Lowest energy at 4 flux quanta per cell in a rectangular lattice with plane group p2mm

A spinless charge in the infinite plane has H = (−i∇ − A)² + V, with

V = 0.05 C₁ + 0.05 C₂ − 0.05 C₃
C₁ = cos y
C₂ = cos x
C₃ = cos x cos y

The coordinates are the phases bᵢ·r of the cell's reciprocal basis, so ∇² = ∂x² + 0.75∂y², with energies in units of ħ²b₁²/2m. Reciprocal vectors G = (h, j) have integer entries, and |G|² = h² + 0.75j². Lengths are in units of 1/b₁. The field B = curl A is uniform, and B times the cell's area is 2π × 4. Bound the bottom E₀ of the spectrum.

Bounds are rounded outwards (lower ones down, upper ones up) unless marked ≈, and the factors exp(−X/2) and √(1 − exp(−X)) below are rounded up. Percentages come from the printed numbers.

The cell's area is 4π²/√0.75, so B ≈ 0.551328895, and without V the Landau levels are (2n + 1)B. Term by term, V ≥ v = −(0.05×1 + 0.05×1 + 0.05×1) = −0.15. Hence E₀ ≥ B + v ≥ 0.4013. By the diamagnetic inequality, E₀ is also at least its value with no field, which plane waves put above −0.0035. To mix the two, let K = (−i∇ − A)² ≥ B and write H = 0.9K + (0.1K + V). The bracket is at least the bottom of −0.1∇² + V, which plane waves put above −0.0402. So E₀ ≥ 0.9B − 0.0402 ≥ 0.4559, better than either.

Let P project on the lowest Landau level. It turns a wave exp(iG·r) into exp(−X/2) times a unitary, with X = |G|²/2B. These are the waves of V and V²:

wave | G² | sum of coefficients' sizes ≤ | X | exp(−X/2) ≤
C₁ | 0.75 | 1 | 0.680 | 0.712
C₂ | 1 | 1 | 0.907 | 0.636
C₃ | 1.75 | 1 | 1.587 | 0.453
C₄ = cos 2y | 3 | 1 | 2.72 | 0.257
C₅ = cos 2x | 4 | 1 | 3.628 | 0.164
C₆ = cos x cos 2y | 4 | 1 | 3.628 | 0.164
C₇ = cos 2x cos y | 4.75 | 1 | 4.308 | 0.117
C₈ = cos 2x cos 2y | 7 | 1 | 6.35 | 0.042

So ‖PVP‖ ≤ 0.05×0.712 + 0.05×0.636 + 0.05×0.453 = 0.09005. Each wave leaks out of the level with amplitude √(1 − exp(−X)), so the squared coupling to higher levels is at most (0.05×0.703 + 0.05×0.773 + 0.05×0.892)² ≤ 0.0141. It's also at most ‖PV²P‖, and
V² = 0.003125 − 0.0025 C₁ − 0.0025 C₂ + 0.005 C₃ + 0.001875 C₄ + 0.001875 C₅ − 0.0025 C₆ − 0.0025 C₇ + 0.000625 C₈
makes that at most 0.003125 + 0.0025×0.712 + 0.0025×0.636 + 0.005×0.453 + 0.001875×0.257 + 0.001875×0.164 + 0.0025×0.164 + 0.0025×0.117 + 0.000625×0.042 ≤ 0.0103. The two blocks of H are at least B − 0.09005 ≥ 0.46127 and 3B + v ≥ 1.50398. The 2×2 matrix with that diagonal and squared coupling 0.0103 gives E₀ ≥ 0.4514, which is no improvement. From above, the level's Gaussian state damps each wave by exp(−X). Centred at (1, 1)π, where C₁ ≈ −1.00, C₂ ≈ −1.00 and C₃ ≈ 1.00, it gives E₀ ≤ 0.4956.

The unitaries for (1, 0) and (0, 1) commute up to exp(±2πi × 1/4), so they reduce to 4×4 clock and shift matrices, times phases exp(iθ₁) and exp(iθ₂). Now let P keep N levels. At each θ, Ritz's method gives an upper bound. Any E < (2N + 1)B + v is a lower one if no eigenvalue falls below it on subtracting [PV²P − (PVP)²]/[(2N + 1)B + v − E] (Schur). The best state's energy is stationary in θ, so a grid of half-spacing δ misses it by at most ½Σ|V(G)|(|h| + |j|)²δ² ≈ 0.150δ², an allowance that the lower bounds include.

N | (2N + 1)B + v | E₀ ≥ | E₀ ≤ | width/(B − E₀) | allowance for θ | time
1 | 1.50 | 0.4914 | 0.4950 | 6.1% | 3.2×10⁻⁵ | 0.9 s
2 | 2.61 | 0.49225 | 0.49280 | 0.93% | 3.5×10⁻⁶ | 1.1 s
4 | 4.81 | 0.492304 | 0.492322 | 0.030% | 3.5×10⁻⁶ | 1.4 s
8 | 9.22 | 0.4923050 | 0.4923087 | 0.0063% | 3.5×10⁻⁶ | 2.3 s

So 0.4923050 ≤ E₀ ≤ 0.4923087, and the lattice lowers the energy by between 0.0590201 and 0.0590239. The lowest level's upper bound alone finds 95% of the proved 0.0590201. At other fields:

flux quanta | B | E₀ | B − E₀
0 | 0 | [−0.0035, −0.0034] | [0.0034, 0.0035]
2 | 0.27566 | [0.2398, 0.2401] | [0.0355, 0.0359]
4 | 0.551328895 | [0.4923050, 0.4923087] | [0.0590201, 0.0590239]
8 | 1.10266 | [1.0115, 1.0117] | [0.0909, 0.0912]